Boundary terms in a cluster bound for the extended Hubbard model on the ladder with unequal legs at n = 1

Spin-½ electrons move on an infinite one-dimensional lattice with sites A and B in each cell. Each cell's bonds, with the far end's cell offset in brackets, are of three types:
  α (one leg): A–A(1), with t = 1, V = 1.5
  β (the other leg): B–B(1), with t = 0.8, V = 1.2
  γ (rungs): A–B, with t = 0.25, V = 0.38
Each site has three bonds.

  H = Σ_bonds [−t T_ij + V q_i q_j] + Σ_sites (U/2) q_i²,

with T_ij = Σ_σ (c†_iσ c_jσ + h.c.) and q_i = n_i − 1. Here U = 16. There is n = 1 electron per site, and e is the ground-state energy per site.

Take the cluster A0 B0 A1 B1 A2 B2, with sites numbered 1 to 6 in that order. Sites are named by position, so B1 is site B of cell 1. Which equalities between the means of equivalent operators raise its lower bound on e most, starting from equal weights?

Bounds are rounded outwards (lower ones down, upper ones up). Gaps and percentages come from the printed numbers.

Averaging a ground state over the lattice's symmetries keeps its energy and gives equivalent terms equal means. So if a cluster operator h has the same total coefficient, for each type of term, as one cell of H, then 2e = ⟨h⟩, which is at least the lowest level λ of h over all sectors of particle number and Sᶻ. Particle–hole symmetry makes a chemical potential unnecessary. A cluster's means refer to the lowest state of h, or to a mixture if there are several. The cluster has the bonds α 13 35, β 24 46, γ 12 34 56. Equal weights give
  h = −0.5(T_13 + T_35) − 0.4(T_24 + T_46) − (1/12)(T_12 + T_34 + T_56) + (8/3)(q_1² + q_2² + q_3² + q_4² + q_5² + q_6²) + 0.75(q_1 q_3 + q_3 q_5) + 0.6(q_2 q_4 + q_4 q_6) + (19/150)(q_1 q_2 + q_3 q_4 + q_5 q_6),
and e ≥ −0.2584. The largest sector has 400 states. Some of the means that should agree are (uncertified)
  q_1² 0.032, q_3² 0.061;
  q_2² 0.020, q_4² 0.039;
  T_12 0.073, T_34 0.037.

Upper bounds come from trial states. Uncorrelated sites, filled at random so as to minimize just the on-site terms, have energy 0. A Hartree–Fock state in a doubled cell (local spins up to 0.49, hardly any net spin) gives e ≤ −0.1155. Matrix-product states of bond dimension 16, 40 and 100 give e ≤ −0.1469, −0.1534 and −0.1547. A gap is the distance from a lower bound to −0.1547, relative to the energy 0.1547 gained over the uncorrelated sites.

If operators F and G are equivalent in the lattice, a multiple of F − G may be added to h, and the best one forces ⟨F⟩ = ⟨G⟩. Below, operators are averaged over the permutations generated by (1 5)(2 6). We write S_i for the spin at i, Y_ij = Σ_σ (c†_iσ c_jσ + h.c.)(n_i,−σ − n_j,−σ)² and S_ij = ½ c†_i σ c_j + h.c. (σ being the Pauli matrices). For the five types of operator whose means disagree most, among simple ones on up to three orbitals, imposing just the most violated relation gives
  S_3·S_4 − S_1·S_2, with mean 0.249: e ≥ −0.2564;
  Y_12 − Y_34, with mean 0.037: e ≥ −0.2580;
  T_12 − T_34, with mean 0.036: e ≥ −0.2581;
  q_3² − q_1², with mean 0.029: e ≥ −0.2182;
  q_4² − q_2², with mean 0.019: e ≥ −0.2326.
Each step below makes such trials and keeps the best, reoptimizing all coefficients. An arrow is a translation, and ~ another symmetry.
step | F | G | their sites | ⟨F⟩, ⟨G⟩ before | both after | lower bound | its rise as a share of the starting gap
1 | q_3² | q_1² | A1 → A0 | 0.061, 0.032 | 0.033 | −0.2182 | 39%
2 | q_4² | q_2² | B1 → B0 | 0.039, 0.022 | 0.022 | −0.2006 | 17%
3 | T_12 | T_34 | A0 B0 → A1 B1 | 0.288, 0.012 | 0.047 | −0.1872 | 13%
4 | q_1² S_3·S_4 | q_3² S_1·S_2 | A0 A1 B1 ~ A1 A0 B0 | 0.004, −0.008 | −0.001 | −0.1864 | 0.8%
5 | S_2·S_14 | S_4·S_23 | B0 A0 B1 ~ B1 B0 A1 | 0.004, −0.005 | 0.0002 | −0.1863 | 0.1%
6 | S_3·S_4 | S_1·S_2 | A1 B1 → A0 B0 | −0.021, −0.032 | −0.021 | −0.1863 | 0%

At step 2 the largest mismatch, 0.250 between S_3·S_4 and S_1·S_2, would have gained 0.0032, against 0.0176 for the one kept. Steps 4, 5 and 6 bring in operators that h did not contain. Rounded to three decimals, the final certificate adds to h
  4.557(q_3² − q_1²) + 4.673(q_4² − q_2²) + 0.146(T_12 − T_34) + 0.089(q_1² S_3·S_4 − q_3² S_1·S_2) + 0.061(S_2·S_14 − S_4·S_23) + 0.003(S_3·S_4 − S_1·S_2).
With 0, 1, 2, … electrons the lowest levels are about 19.08, 10.02, 1.50, 0.84, 0.30, −0.09, −0.373, −0.09, 0.30, 0.84, 1.50, 10.02, 19.08. The proved minimum gives e ≥ −0.3726/2 = −0.1863.

Optimizing the weights of H's terms imposes 4 relations and gives −0.1872. Whole families, with P_ij = c†_i↑ c†_i↓ c_j↓ c_j↑ + h.c., X_ij = Σ_σ (c†_iσ c_jσ + h.c.)(n_i,−σ − ½) and R_kij = c†_k↑ c†_k↓ (c_i↓ c_j↑ + c_j↓ c_i↑) + h.c., add to that:
family | more relations | lower bound | share of that gap closed
+ q_k² S_i·S_j | 6 | −0.1864 | 2.5%
+ S_i·S_j | 2 | −0.1864 | 2.5%
+ X_ij | 2 | −0.1869 | 0.9%
+ S_k·S_ij | 2 | −0.1870 | 0.6%
+ R_kij | 2 | −0.1871 | 0.3%
+ q_k T_ij | 2 | −0.1871 | 0.3%
+ q_k² T_ij | 4 | −0.1871 | 0.3%
+ the families on up to two orbitals together | 10 | −0.1863 | 2.8%
+ the families on up to three orbitals together | 26 | −0.1862 | 3.1%
The single families' largest mismatches at the optimized weights are q_1² S_3·S_4 0.004 against q_3² S_1·S_2 −0.008; S_3·S_4 −0.088 against S_1·S_2 −0.324; X_41 0.006 against X_23 0.001; S_2·S_14 0.003 against S_4·S_23 −0.007; R_314 0.005 against R_123 0.004; q_1 T_23 −0.004 against q_3 T_14 −0.005; q_2² T_34 0.001 against q_4² T_12 0.00001.
The families Y_ij, q_i q_j, P_ij and q_i² q_j², with six relations in all, gain next to nothing alone and have no row. The last row took 0.4 s from a warm start, and the six chosen relations reach 99.9% of its gain over their starting point.

The gap 0.0315 of the best bound splits among the terms of H by the difference of their uncertified means:
term | coefficient per site | mean in the bound | in the best trial state | part of the gap
q_i² on A | 4 | 0.0330 | 0.0250 | −0.0320
q_i² on B | 4 | 0.0203 | 0.0158 | −0.0180
T_ij on α bonds | −0.5 | 0.4650 | 0.3661 | 0.0495
q_i q_j on α bonds | 0.75 | −0.0164 | −0.0122 | 0.0032
T_ij on β bonds | −0.4 | 0.3614 | 0.2908 | 0.0282
q_i q_j on β bonds | 0.6 | −0.0100 | −0.0077 | 0.0014
T_ij on γ bonds | −0.125 | 0.0316 | 0.0379 | −0.0008
q_i q_j on γ bonds | 0.19 | −0.00026 | −0.00030 | −0.000008

Result: −0.1862 ≤ e ≤ −0.1547, a gap of 20%. The lower bound comes from adding the families on up to three orbitals together, by a separate certificate that is not shown. The best mean-field energy found, −0.1155, is too high by 0.0392 to 0.0707.